Levels of a hybrid string potential for bottom–charm mesons, bounded by its classical partition function

In the continuum in three dimensions, H = −0.4∇² + V(r), in GeV and GeV⁻¹, for a reduced mass of 1.25, with V(r) = √(1.25 + 0.04r²) + 0.05/r. Bound the lowest level E for ℓ = 0, 1, 2, 3, 8, 9 and 10, from integrals of the Boltzmann factor e^(−tV). Errors, in brackets, are relative to the kinetic energy.

Bounds are rounded outwards (lower ones down, upper ones up). Errors come from the printed numbers, unless stated otherwise.

Dividing out r^ℓ makes each of these levels a ground state in D = 3 + 2ℓ dimensions. There the classical partition function is Z = cJ/(0.4t)^(D/2), with J = ∫r^(D−1) e^(−tV) dr and c = 2^(1−D)/Γ(D/2). Golden–Thompson gives e^(−tE) ≤ Z for every t (Symanzik's bound). One can instead bound the kinetic energy by the density's entropy (log-Sobolev), and then use Gibbs' variational principle. That raises the bound to E ≥ (D ln(e/2) − ln Z)/t, which is exact for an oscillator. For comparison, Hardy's inequality gives E ≥ min[V + 0.1(D − 2)²/r²]. From above, ψ = e^(−tV/2) has the energy ⟨V⟩ + 0.1t²⟨V′²⟩, where V′ = 0.05(8r/√(125 + 4r²) − 1/r²). Integrals are enclosed in interval arithmetic, and errors are measured from the middle of a validated node count's interval.

For ℓ = 0, D = 3, c = 1/(2√π) and 1.385899 < E < 1.385900, with a kinetic energy near 0.111.
- Hardy's inequality gives the minimum of V + 0.1/r², at r ≈ 1.7, so E ≥ 1.232 (139%).
- Symanzik, at t = 18: J ≈ 2.928×10⁻⁹ and ln Z ≈ −23.876, so E ≥ 1.326 (54%).
- Log-Sobolev, at t = 13.5: J ≈ 8.435967×10⁻⁷, so tE is at least about 0.920558 + 17.780702, and E ≥ 1.38527 (0.57%). Numerically, Gibbs' step causes 90% of the unrounded error.
- The trial state, at t = 12: ⟨V⟩ ≈ 1.28819 and ⟨V′²⟩ ≈ 0.007439257, so E ≤ 1.3954 (8.6%).

The log-Sobolev bound in the other sectors:
ℓ | c | t | J | ln Z | lower
1 | 1/(12√π) | 13.5 | 6.835252×10⁻⁶ | −19.166686 | 1.53340 (0.11%)
2 | 1/(120√π) | 13.8 | 0.00006044000 | −21.053039 | 1.68123 (0.16%)
3 | 1/(1680√π) | 14 | 0.0008628540 | −22.806629 | 1.82630 (0.20%)
8 | 1/(17643225600√π) | 15.6 | 3996.39 | −33.26715 | 2.5062 (0.27%)
9 | 1/(670442572800√π) | 16 | 108384 | −35.70126 | 2.6340 (0.27%)
10 | 1/(28158588057600√π) | 16.2 | 4799630 | −37.64747 | 2.7595 (0.27%)

The other two lower bounds, the trial state's upper bound, and the true level with its uncertified kinetic energy:
ℓ | Hardy | Symanzik | trial state | E between | ⟨T⟩
1 | 1.383 (81%) | 1.434 (54%) | 1.5348 (0.64%) | 1.533609 and 1.533610 | 0.185
2 | 1.536 (57%) | 1.545 (54%) | 1.6830 (0.54%) | 1.681626 and 1.681627 | 0.254
3 | 1.687 (44%) | 1.654 (54%) | 1.8289 (0.61%) | 1.826942 and 1.826943 | 0.320
8 | 2.387 (20%) | 2.176 (54%) | 2.5129 (0.83%) | 2.50781 and 2.50782 | 0.609
9 | 2.518 (18%) | 2.275 (55%) | 2.6413 (0.83%) | 2.63579 and 2.63580 | 0.660
10 | 2.646 (16%) | 2.373 (55%) | 2.7676 (0.87%) | 2.76140 and 2.76141 | 0.710

Hardy beats Symanzik for ℓ = 3, 8, 9 and 10, but never beats log-Sobolev here.